29 free fermions in a polyomino of 14 squares

· · A B C D
E F G H I J
K L · · · ·
M N · · · ·

A to N are unit squares. Spinless fermions fill the lowest 29 levels λₙ of the continuum −∇² in their union, which has hard walls. Bound each level and the total energy. Which level is sin πx sin πy?

Bounds are rounded outwards (lower ones down, upper ones up). Gaps and percentages come from the printed bounds.

With area 14, the Li–Yau bound on the sum is 2π×29²/14 ≥ 377.4. Cutting the region into rectangles, and freeing each side that isn't entirely wall, lowers every level. A rectangle's levels are π² times the sum of (half-waves/length)² along x and y:

piece | size | hard on | levels/π²
ABCDGHIJ | 4×2 | right, bottom, top | (1/8)² + (1/2)² = 17/64; (3/8)² + (1/2)² = 25/64; (5/8)² + (1/2)² = 41/64; (1/8)² + 1 = 65/64; (7/8)² + (1/2)² = 65/64; (3/8)² + 1 = 73/64; (5/8)² + 1 = 89/64; (9/8)² + (1/2)² = 97/64; (7/8)² + 1 = 113/64; (11/8)² + (1/2)² = 137/64; (1/8)² + (3/2)² = 145/64; (9/8)² + 1 = 145/64; (3/8)² + (3/2)² = 153/64; (5/8)² + (3/2)² = 169/64; (11/8)² + 1 = 185/64; (13/8)² + (1/2)² = 185/64; too high: (7/8)² + (3/2)² = 193/64
EF | 2×1 | left, top | (1/4)² + (1/2)² = 5/16; (3/4)² + (1/2)² = 13/16; (5/4)² + (1/2)² = 29/16; (1/4)² + (3/2)² = 37/16; (3/4)² + (3/2)² = 45/16; too high: (7/4)² + (1/2)² = 53/16
KLMN | 2×2 | left, right, bottom | (1/2)² + (1/4)² = 5/16; (1/2)² + (3/4)² = 13/16; 1 + (1/4)² = 17/16; 1 + (3/4)² = 25/16; (1/2)² + (5/4)² = 29/16; (3/2)² + (1/4)² = 37/16; 1 + (5/4)² = 41/16; (3/2)² + (3/4)² = 45/16; too high: (1/2)² + (7/4)² = 53/16

Hard partitions raise every level:

piece | size | levels/π²
ABCDGHIJ | 4×2 | (1/4)² + (1/2)² = 5/16; (1/2)² + (1/2)² = 1/2; (3/4)² + (1/2)² = 13/16; (1/4)² + 1 = 17/16; (1/2)² + 1 = 5/4; 1 + (1/2)² = 5/4; (3/4)² + 1 = 25/16; (5/4)² + (1/2)² = 29/16; 1 + 1 = 2; (1/4)² + (3/2)² = 37/16; (1/2)² + (3/2)² = 5/2; (3/2)² + (1/2)² = 5/2; (5/4)² + 1 = 41/16; (3/4)² + (3/2)² = 45/16; 1 + (3/2)² = 13/4; (3/2)² + 1 = 13/4; (7/4)² + (1/2)² = 53/16; too high: (5/4)² + (3/2)² = 61/16
EFKLMN | 2×3 | (1/2)² + (1/3)² = 13/36; (1/2)² + (2/3)² = 25/36; 1 + (1/3)² = 10/9; (1/2)² + 1 = 5/4; 1 + (2/3)² = 13/9; 1 + 1 = 2; (1/2)² + (4/3)² = 73/36; (3/2)² + (1/3)² = 85/36; (3/2)² + (2/3)² = 97/36; 1 + (4/3)² = 25/9; (1/2)² + (5/3)² = 109/36; (3/2)² + 1 = 13/4; too high: 1 + (5/3)² = 34/9

Crouzeix–Raviart levels μₙ on triangles of diameter at most h give 1/λₙ ≤ 1/μₙ + (0.1893h)² (Liu). This proves λ₃₂ ≥ 37.1, which lets the Lehmann–Goerisch method turn 31 piecewise polynomial Ritz functions into lower bounds. Level by level, there are four lower bounds and two upper ones:

n | ≥ cut | ≥ enclosing 6×4 box | ≥ Liu | ≥ Lehmann | ≤ Ritz | ≤ partitioned
1 | 2.62 | 0.89 | 3.04 | 3.05095 | 3.05096 | 3.09
2 | 3.08 | 1.71 | 3.47 | 3.47854 | 3.47855 | 3.57
3 | 3.08 | 2.74 | 4.79 | 4.80430 | 4.80431 | 4.94
4 | 3.85 | 3.08 | 6.53 | 6.56516 | 6.56518 | 6.86
5 | 6.32 | 3.56 | 7.68 | 7.71244 | 7.71245 | 8.02
6 | 8.01 | 4.93 | 9.95 | 10.01772 | 10.01775 | 10.49
7 | 8.01 | 5.00 | 10.49 | 10.54478 | 10.54479 | 10.97
8 | 10.02 | 5.82 | 11.42 | 11.49058 | 11.49059 | 12.34
9 | 10.02 | 6.64 | 12.25 | 12.31677 | 12.31678 | 12.34
10 | 10.48 | 6.85 | 12.27 | 12.33700 | 12.33701 | 12.34
11 | 11.25 | 7.47 | 13.37 | 13.45287 | 13.45289 | 14.26
12 | 13.72 | 8.01 | 15.05 | 15.13793 | 15.13795 | 15.43
13 | 14.95 | 9.32 | 16.59 | 16.71968 | 16.71971 | 17.89
14 | 15.42 | 9.93 | 18.46 | 18.59835 | 18.59837 | 19.74
15 | 17.42 | 10.14 | 19.60 | 19.73920 | 19.73921 | 19.74
16 | 17.88 | 10.48 | 19.79 | 19.96722 | 19.96725 | 20.02
17 | 17.88 | 10.96 | 21.47 | 21.68749 | 21.68756 | 22.83
18 | 21.12 | 12.33 | 22.56 | 22.81693 | 22.81697 | 23.31
19 | 22.36 | 12.33 | 23.32 | 23.59205 | 23.59215 | 24.68
20 | 22.36 | 12.40 | 24.29 | 24.56821 | 24.56834 | 24.68
21 | 22.82 | 14.05 | 24.67 | 24.92564 | 24.92581 | 25.30
22 | 22.82 | 14.25 | 25.54 | 25.81315 | 25.81340 | 26.60
23 | 23.59 | 15.42 | 26.76 | 27.04370 | 27.04409 | 27.42
24 | 25.29 | 15.69 | 27.31 | 27.61682 | 27.61719 | 27.76
25 | 26.06 | 15.90 | 28.99 | 29.33457 | 29.33520 | 29.89
26 | 27.75 | 16.51 | 29.43 | 29.82122 | 29.82171 | 32.08
27 | 27.75 | 16.72 | 31.31 | 31.72678 | 31.72847 | 32.08
28 | 28.52 | 17.88 | 31.71 | 32.07431 | 32.07653 | 32.08
29 | 28.52 | 18.16 | 31.95 | 32.39489 | 32.39654 | 32.70

Below, bracketing sums the cut and partitioned columns, and the finer Liu row and the last row sum theirs. The other rows are separate runs. Rows with a polynomial degree use Lehmann–Goerisch and Ritz, on meshes that are plain or graded towards the re-entrant corners. Liu's totals are compared with the last upper bound.

method | size | total ≥ | total ≤ | gap/upper | time
bracketing | 3 and 2 pieces | 472 | 554 | 15% | –
Liu, h = 0.35 | 632 edges | 468.7 | – | 13% | 0.1 s
Liu, h = 0.088 | 10592 edges | 534.0 | – | 0.99% | 2.0 s
degree 2 | 185 functions | no bound, as Ritz value 31 is 39.79 | 565.7 | – | 10 ms
degree 3 | 445 functions | 522 | 541 | 3.5% | 60 ms
degree 3, graded | 649 functions | 528 | 541 | 2.4% | 70 ms
degree 5, graded | 2461 functions | 539.3492 | 539.3578 | 0.0016% | 0.3 s

The function sin πx sin πy vanishes on every grid line, so 2π² = 19.739… is an exact level. Only the enclosure of λ₁₅ contains it, so it is that level, and simple. It has 14 nodal domains, where Courant's theorem allows 15.